Where Temple's bound loses for ¹Σ⁺, ³Σ⁺ and ³Π in BeH₆⁸⁺ (line, R = 1.5 bohr)

Two electrons move in the continuum around fixed nuclei: H(1), H(2), Be, H(3), H(4), H(5) and H(6) lie on a line in that order, with spacing R, where R = 1.5. In atomic units Ĥ = h₁ + h₂ + 1/r₁₂, with h = −∇²/2 − 1/r_H(1) − 1/r_H(2) − 4/r_Be − 1/r_H(3) − 1/r_H(4) − 1/r_H(5) − 1/r_H(6). Energies omit the nuclear repulsion, 4·1/1.5 + 2·4/1.5 + 3·1/3 + 2·4/3 + 3·1/4.5 + 4/4.5 + 2·1/6 + 4/6 + 2·1/7.5 + 1/9 = 14.6. The point group is C∞v, of whose rotations about the z axis only multiples of 45° are used to sort the states. In each of the sectors ¹Σ⁺ (totally symmetric), ³Σ⁺ and ³Π (transforming like x), the levels are E₀ ≤ E₁ ≤ …, with each multiplet counted once. How is a trial function's residual spread over kinetic energy, and what does weighting it gain?

Bounds are rounded outwards (lower ones and ρ down, upper ones up), and gaps and percentages come from the printed numbers. Gaps, w and w·m are rounded up, and shares of ‖r‖² down.

Certified lower bounds on the levels of h include −10.419 (1σ), −4.815 (2σ), −4.505 (3σ), −4.187 (1π), −3.715 (4σ), −3.010 (2π) and −2.644 (3π). Their sums bound the levels of Ĥ, as the repulsion is positive. Bazley's projection, 1/r₁₂ ≥ (Q r₁₂ Q)⁻¹ with Q spanned by the pairs of 25 orbitals, restores part of it:

sector | some low configurations without repulsion | Bazley's E₀ ≥ | Bazley's E₁ ≥
¹Σ⁺ | (1σ)² −20.838, 1σ 2σ −15.234, 1σ 3σ −14.924 | −18.722 | −14.418
³Σ⁺ | 1σ 2σ −15.234, 1σ 3σ −14.924, 1σ 4σ −14.134 | −14.468 | −14.202
³Π | 1σ 1π −14.606, 1σ 2π −13.429, 1σ 3π −13.063 | −13.729 | −12.928

For a normalized ψ of K symmetrized correlated Gaussians, λ = ⟨Ĥ⟩ is an upper bound and r = (Ĥ − λ)ψ is the residual. If λ < ρ ≤ E₁, then (Ĥ − E₀)(Ĥ − ρ) ≥ 0, which gives Temple's E₀ ≥ λ − ‖r‖²/(ρ − λ). Even with half its kinetic energy, h is certified to stay above −24. So with T the electrons' kinetic energy and any s > 0, Ĥ + c ≥ (T + s)/2 for c = 48 + s/2. Dividing the product by Ĥ + c discounts the residual's short wavelengths, and gives the weighted bound E₀ ≥ λ − μ(ρ + c)/(ρ − λ) for a certified μ ≥ 2⟨r|(T + s)⁻¹|r⟩. Both norms are rounded up far enough to cover the rounding of λ.

Both norms come from m(t) = ⟨r|exp(−tT)|r⟩, in which kinetic energies above about 1/t are damped: ‖r‖² = m(0), and μ must be at least 2∫exp(−st)m(t)dt over t > 0. That integrand is convex, so trapezoids overestimate it, and any μ ≥ Σ w·m will do. The weight w is exp(−st) times the lengths of the intervals beside t, with 2/s for the unbounded one. Each sector's first table has m for several bases, and that sum for the largest, all rounded up. Its second compares some smaller bases' gaps with their error, estimated by the height δ of their λ above the best one.

¹Σ⁺ has ρ = −14.418, s = 10 and c = 53:

t | m, K = 8 | m, K = 32 | m, K = 128 | w | w·m
0 | 39.4 | 8.44 | 1.36 | 2.00×10⁻⁷ | 2.72×10⁻⁷
2×10⁻⁷ | not computed | not computed | 0.164 | 1.00×10⁻⁶ | 1.64×10⁻⁷
1×10⁻⁶ | not computed | not computed | 0.0332 | 4.80×10⁻⁶ | 1.60×10⁻⁷
5×10⁻⁶ | not computed | 1.73 | 0.00825 | 1.90×10⁻⁵ | 1.57×10⁻⁷
2×10⁻⁵ | not computed | 0.562 | 0.00296 | 9.50×10⁻⁵ | 2.82×10⁻⁷
0.0001 | 9.22 | 0.171 | 0.000931 | 0.000480 | 4.47×10⁻⁷
0.0005 | 2.10 | 0.0489 | 0.000219 | 0.00190 | 4.17×10⁻⁷
0.002 | 0.630 | 0.0141 | 5.99×10⁻⁵ | 0.00932 | 5.59×10⁻⁷
0.01 | 0.122 | 0.00313 | 1.24×10⁻⁵ | 0.0435 | 5.40×10⁻⁷
0.05 | 0.0284 | 0.000542 | 1.76×10⁻⁶ | 0.116 | 2.05×10⁻⁷
0.2 | 0.00612 | 9.15×10⁻⁵ | 2.12×10⁻⁷ | 0.0474 | 1.01×10⁻⁸

The sum is at most 3.22×10⁻⁶. With μ = 3.22×10⁻⁶ and λ = −18.4369697 the gap is 3.22×10⁻⁶·38.582/4.0189697 ≤ 0.0000310, against Temple's 1.36/4.0189697 ≤ 0.339. So E₀ ∈ [−18.4370007, −18.4369697].

K | λ | δ | ‖r‖² | μ | Temple gap/δ | weighted gap/δ
2 | −18.096 | 0.341 | 119 | 0.711 | 95 | 22
4 | −18.344 | 0.0930 | 83.2 | 0.201 | 228 | 21
8 | −18.424 | 0.0130 | 39.4 | 0.0273 | 757 | 20
16 | −18.4344 | 0.00257 | 22.5 | 0.00602 | 2180 | 23
32 | −18.43671 | 0.000260 | 8.44 | 0.000638 | 8078 | 24

³Σ⁺ has ρ = −14.202, s = 10 and c = 53:

t | m, K = 16 | m, K = 64 | m, K = 256 | w | w·m
0 | 25.0 | 6.00 | 1.35 | 1.00×10⁻⁶ | 1.35×10⁻⁶
1×10⁻⁶ | not computed | not computed | 0.144 | 5.00×10⁻⁶ | 7.20×10⁻⁷
5×10⁻⁶ | not computed | not computed | 0.0470 | 1.90×10⁻⁵ | 8.93×10⁻⁷
2×10⁻⁵ | not computed | 0.906 | 0.0164 | 9.50×10⁻⁵ | 1.56×10⁻⁶
0.0001 | 7.23 | 0.357 | 0.00481 | 0.000480 | 2.31×10⁻⁶
0.0005 | 2.59 | 0.127 | 0.00133 | 0.00190 | 2.53×10⁻⁶
0.002 | 0.986 | 0.0412 | 0.000406 | 0.00932 | 3.79×10⁻⁶
0.01 | 0.284 | 0.0104 | 9.62×10⁻⁵ | 0.0435 | 4.19×10⁻⁶
0.05 | 0.0566 | 0.00213 | 1.65×10⁻⁵ | 0.116 | 1.92×10⁻⁶
0.2 | 0.00916 | 0.000312 | 1.80×10⁻⁶ | 0.0474 | 8.54×10⁻⁸

The sum is at most 1.94×10⁻⁵. With μ = 1.94×10⁻⁵ and λ = −14.42629 the gap is 1.94×10⁻⁵·38.798/0.22429 ≤ 0.00336, against Temple's 1.35/0.22429 ≤ 6.02. So E₀ ∈ [−14.42965, −14.42629].

K | λ | δ | ‖r‖² | μ | Temple gap/δ | weighted gap/δ
4 | −14.248 | 0.178 | 53.7 | 0.166 | 6558 | 787
8 | −14.343 | 0.0833 | 35.7 | 0.0867 | 3040 | 286
16 | −14.398 | 0.0283 | 25.0 | 0.0395 | 4507 | 276

³Π has ρ = −12.928, s = 10 and c = 53 (its Gaussians also reach ³Φ, which Bazley's bound puts above −12.869):

t | m, K = 16 | m, K = 64 | m, K = 256 | w | w·m
0 | 14.4 | 2.98 | 1.37 | 1.00×10⁻⁶ | 1.37×10⁻⁶
1×10⁻⁶ | not computed | not computed | 0.112 | 5.00×10⁻⁶ | 5.60×10⁻⁷
5×10⁻⁶ | not computed | 0.287 | 0.0224 | 1.90×10⁻⁵ | 4.26×10⁻⁷
2×10⁻⁵ | 5.07 | 0.118 | 0.00815 | 9.50×10⁻⁵ | 7.75×10⁻⁷
0.0001 | 1.47 | 0.0386 | 0.00319 | 0.000480 | 1.54×10⁻⁶
0.0005 | 0.424 | 0.0136 | 0.00130 | 0.00190 | 2.47×10⁻⁶
0.002 | 0.158 | 0.00539 | 0.000536 | 0.00932 | 5.00×10⁻⁶
0.01 | 0.0520 | 0.00176 | 0.000168 | 0.0435 | 7.31×10⁻⁶
0.05 | 0.0162 | 0.000382 | 3.44×10⁻⁵ | 0.116 | 4.00×10⁻⁶
0.2 | 0.00319 | 5.80×10⁻⁵ | 4.78×10⁻⁶ | 0.0474 | 2.27×10⁻⁷

The sum is at most 2.37×10⁻⁵. With μ = 2.37×10⁻⁵ and λ = −13.67555 the gap is 2.37×10⁻⁵·40.072/0.74755 ≤ 0.00128, against Temple's 1.37/0.74755 ≤ 1.84. So E₀ ∈ [−13.67683, −13.67555].

K | λ | δ | ‖r‖² | μ | Temple gap/δ | weighted gap/δ
2 | −13.338 | 0.338 | 71.6 | 0.530 | 517 | 153
4 | −13.579 | 0.0966 | 51.6 | 0.151 | 821 | 96
8 | −13.646 | 0.0296 | 26.0 | 0.0369 | 1223 | 70

At most 2.72 m(t) of ‖r‖² can lie at kinetic energies T < 1/t, so the rest lies higher. That share is shown for the largest basis, using a lower bound on its ‖r‖². The table also gives the factors by which the error and the two norms fall as K grows, and the enclosure's width relative to the ionization energy (the ion's ground energy, from a separate trial function, less this level's upper bound: −10.390 + 18.436 = 8.046 for ¹Σ⁺, −10.390 + 14.426 = 4.036 for ³Σ⁺, −10.390 + 13.675 = 3.285 for ³Π).

sector | share of ‖r‖² | K | δ falls by | μ by | ‖r‖² by | width | seconds for the largest basis
¹Σ⁺ | 1 − 2.72·0.0332/1.35 ≥ 93% at T > 1000000 | 8 → 32 | 50 | 43 | 4.7 | 0.00039% | 14
³Σ⁺ | 1 − 2.72·0.144/1.34 ≥ 70% at T > 1000000 | 4 → 16 | 6.3 | 4.2 | 2.1 | 0.083% | 43
³Π | 1 − 2.72·0.112/1.36 ≥ 77% at T > 1000000 | 2 → 8 | 11 | 14 | 2.8 | 0.039% | 85